A Schur complement for the Bose–Hubbard model on a graph of five sites and eight bonds

The bonds ⟨ij⟩ are 1–2, 1–3, 2–3, 2–4, 2–5, 3–4, 3–5, 4–5. N bosons have H = −Σ t(bᵢ†bⱼ + bⱼ†bᵢ) + Σ U nᵢ(nᵢ − 1)/2. Enclose the lowest eigenvalue E₀ for
  (a) N = 2; t = 1; U = −1 on site 1 and 12 elsewhere
  (b) N = 2; t = 1; U = 6 on site 1 and 4 elsewhere
  (c) N = 2; t = 1; U = 12

Bounds, including intermediate ones, are rounded outwards (lower ones down, upper ones up). Percentages come from the rounded numbers as printed.

(a) Use the symmetric wavefunction ψ of the N positions, labelled by the sites' occupations. A hop from a site with n bosons then carries a factor n. No off-diagonal element is positive, so by Perron–Frobenius some ground state is nonnegative and has every symmetry. Up to the site permutations (2 3) and (4 5), the amplitudes (with their weights) are ψ₁ on 20000 (1), ψ₂ on 11000 (4), ψ₃ on 10010 (4), ψ₄ on 02000 (2), ψ₅ on 01100 (2), ψ₆ on 01010 (8), ψ₇ on 00020 (2), ψ₈ on 00011 (2). The weight w counts the configurations that share an amplitude, times N!/Π nᵢ!. H is symmetric for the squared norm Σ wψ², and ⟨H⟩ = Σ wψ(Hψ)/Σ wψ². On the amplitudes, H acts as
  (Hψ)₁ = −ψ₁ − 4ψ₂
  (Hψ)₂ = −ψ₁ − ψ₂ − 2ψ₃ − ψ₄ − ψ₅
  (Hψ)₃ = −2ψ₂ − ψ₃ − 2ψ₆
  (Hψ)₄ = −2ψ₂ + 12ψ₄ − 2ψ₅ − 4ψ₆
  (Hψ)₅ = −2ψ₂ − 2ψ₄ − 4ψ₆
  (Hψ)₆ = −ψ₃ − ψ₄ − ψ₅ − 2ψ₆ − ψ₇ − ψ₈
  (Hψ)₇ = −4ψ₆ + 12ψ₇ − 2ψ₈
  (Hψ)₈ = −4ψ₆ − 2ψ₇

Single out ψ₆, which has the lowest diagonal entry. Call its index a, and write Hₐₖ for the coefficient of ψₖ in (Hψ)ₐ. The block Q of the other amplitudes has no positive off-diagonal element. So for any positive vector u, it exceeds the diagonal matrix of the ratios dₖ = (Qu)ₖ/uₖ by a sum of squares. Eliminating those amplitudes then proves H ≥ E, if E is below every dₖ and Σₖ HₐₖHₖₐ/(dₖ − E) ≤ Hₐₐ − E. With u = (8, 9, 8, 5, 12, 4, 9) the ratios are −11/2, −50/9, −13/4, 18/5, −7/3, 15/2, −8/9, and E = −5.64 passes:
  2/(−13/4 + 5.64) + 4/(18/5 + 5.64) + 4/(−7/3 + 5.64) + 4/(15/2 + 5.64) + 4/(−8/9 + 5.64) ≤ 3.6258 ≤ −2 + 5.64 = 3.64.

For an upper bound, ψ = (8, 9, 8, 5, 12, 10, 3, 8) has Hψ = (−44, −50, −46, −22, −68, −56, −20, −46) and ⟨H⟩ = (−352 − 1800 − 1472 − 220 − 1632 − 4480 − 120 − 736)/(64 + 324 + 256 + 50 + 288 + 800 + 18 + 128) = −2703/482 ≤ −5.6078. Second-order perturbation theory, Hₐₐ − Σₖ HₐₖHₖₐ/(Hₖₖ − Hₐₐ), gives −2 − 2 − 2/7 − 2 − 2/7 − 2 ≈ −8.571, provably too low.

Hence −5.64 ≤ E₀ ≤ −5.6078, a gap of 0.70% of the trial energy's depth below the best unsymmetrized configuration (at −1). Numerically (uncertified) E₀ ≈ −5.6120, so the lower bound has 87% of the slack.

(b) Now
  (Hψ)₁ = 6ψ₁ − 4ψ₂
  (Hψ)₂ = −ψ₁ − ψ₂ − 2ψ₃ − ψ₄ − ψ₅
  (Hψ)₃ = −2ψ₂ − ψ₃ − 2ψ₆
  (Hψ)₄ = −2ψ₂ + 4ψ₄ − 2ψ₅ − 4ψ₆
  (Hψ)₅ = −2ψ₂ − 2ψ₄ − 4ψ₆
  (Hψ)₆ = −ψ₃ − ψ₄ − ψ₅ − 2ψ₆ − ψ₇ − ψ₈
  (Hψ)₇ = −4ψ₆ + 4ψ₇ − 2ψ₈
  (Hψ)₈ = −4ψ₆ − 2ψ₇

Single out ψ₆. With u = (1, …, 1) the ratios are 2, −6, −3, 0, −4, 2, −2, and E = −6.35 passes:
  2/(−3 + 6.35) + 4/(0 + 6.35) + 4/(−4 + 6.35) + 4/(2 + 6.35) + 4/(−2 + 6.35) ≤ 4.3277 ≤ −2 + 6.35 = 4.35.

With u = (8, 22, 21, 24, 36, 18, 27) the ratios are −5, −6, −65/21, −5/6, −23/9, 1, −4/3, and E = −6.03 passes:
  2/(−65/21 + 6.03) + 4/(−5/6 + 6.03) + 4/(−23/9 + 6.03) + 4/(1 + 6.03) + 4/(−4/3 + 6.03) ≤ 4.0232 ≤ −2 + 6.03 = 4.03.

For an upper bound, ψ = (2, 5, 5, 5, 8, 7, 4, 6) has Hψ = (−8, −30, −29, −34, −48, −42, −24, −36) and ⟨H⟩ = (−16 − 600 − 580 − 340 − 768 − 2352 − 192 − 432)/(4 + 100 + 100 + 50 + 128 + 392 + 32 + 72) = −2640/439 ≤ −6.0136. Second-order perturbation theory gives −2 − 2 − 2/3 − 2 − 2/3 − 2 ≈ −9.333, provably too low.

Hence −6.03 ≤ E₀ ≤ −6.0136, a gap of 0.27% of the trial energy's depth below the best unsymmetrized configuration (at 0). Numerically E₀ ≈ −6.0201, so the lower bound has 60% of the slack.

(c) Now
  (Hψ)₁ = 12ψ₁ − 4ψ₂
  (Hψ)₂ = −ψ₁ − ψ₂ − 2ψ₃ − ψ₄ − ψ₅
  (Hψ)₃ = −2ψ₂ − ψ₃ − 2ψ₆
  (Hψ)₄ = −2ψ₂ + 12ψ₄ − 2ψ₅ − 4ψ₆
  (Hψ)₅ = −2ψ₂ − 2ψ₄ − 4ψ₆
  (Hψ)₆ = −ψ₃ − ψ₄ − ψ₅ − 2ψ₆ − ψ₇ − ψ₈
  (Hψ)₇ = −4ψ₆ + 12ψ₇ − 2ψ₈
  (Hψ)₈ = −4ψ₆ − 2ψ₇

Single out ψ₆. With u = (2, 5, 5, 3, 7, 2, 5) the ratios are 2, −27/5, −3, 4, −16/7, 7, −4/5, and E = −5.58 passes:
  2/(−3 + 5.58) + 4/(4 + 5.58) + 4/(−16/7 + 5.58) + 4/(7 + 5.58) + 4/(−4/5 + 5.58) ≤ 3.5618 ≤ −2 + 5.58 = 3.58.

With u = (5, 20, 21, 12, 31, 9, 23) the ratios are −4, −11/2, −61/21, 7/2, −64/31, 62/9, −18/23, and E = −5.53 passes:
  2/(−61/21 + 5.53) + 4/(7/2 + 5.53) + 4/(−64/31 + 5.53) + 4/(62/9 + 5.53) + 4/(−18/23 + 5.53) ≤ 3.5238 ≤ −2 + 5.53 = 3.53.

For an upper bound, ψ = (2, 9, 9, 5, 14, 12, 4, 10) has Hψ = (−12, −48, −51, −34, −76, −66, −20, −56) and ⟨H⟩ = (−24 − 1728 − 1836 − 340 − 2128 − 6336 − 160 − 1120)/(4 + 324 + 324 + 50 + 392 + 1152 + 32 + 200) = −6836/1239 ≤ −5.5173. Second-order perturbation theory gives −2 − 2 − 2/7 − 2 − 2/7 − 2 ≈ −8.571, provably too low.

Hence −5.53 ≤ E₀ ≤ −5.5173, a gap of 0.23% of the trial energy's depth below the best unsymmetrized configuration (at 0). Numerically E₀ ≈ −5.5205, so the lower bound has 75% of the slack.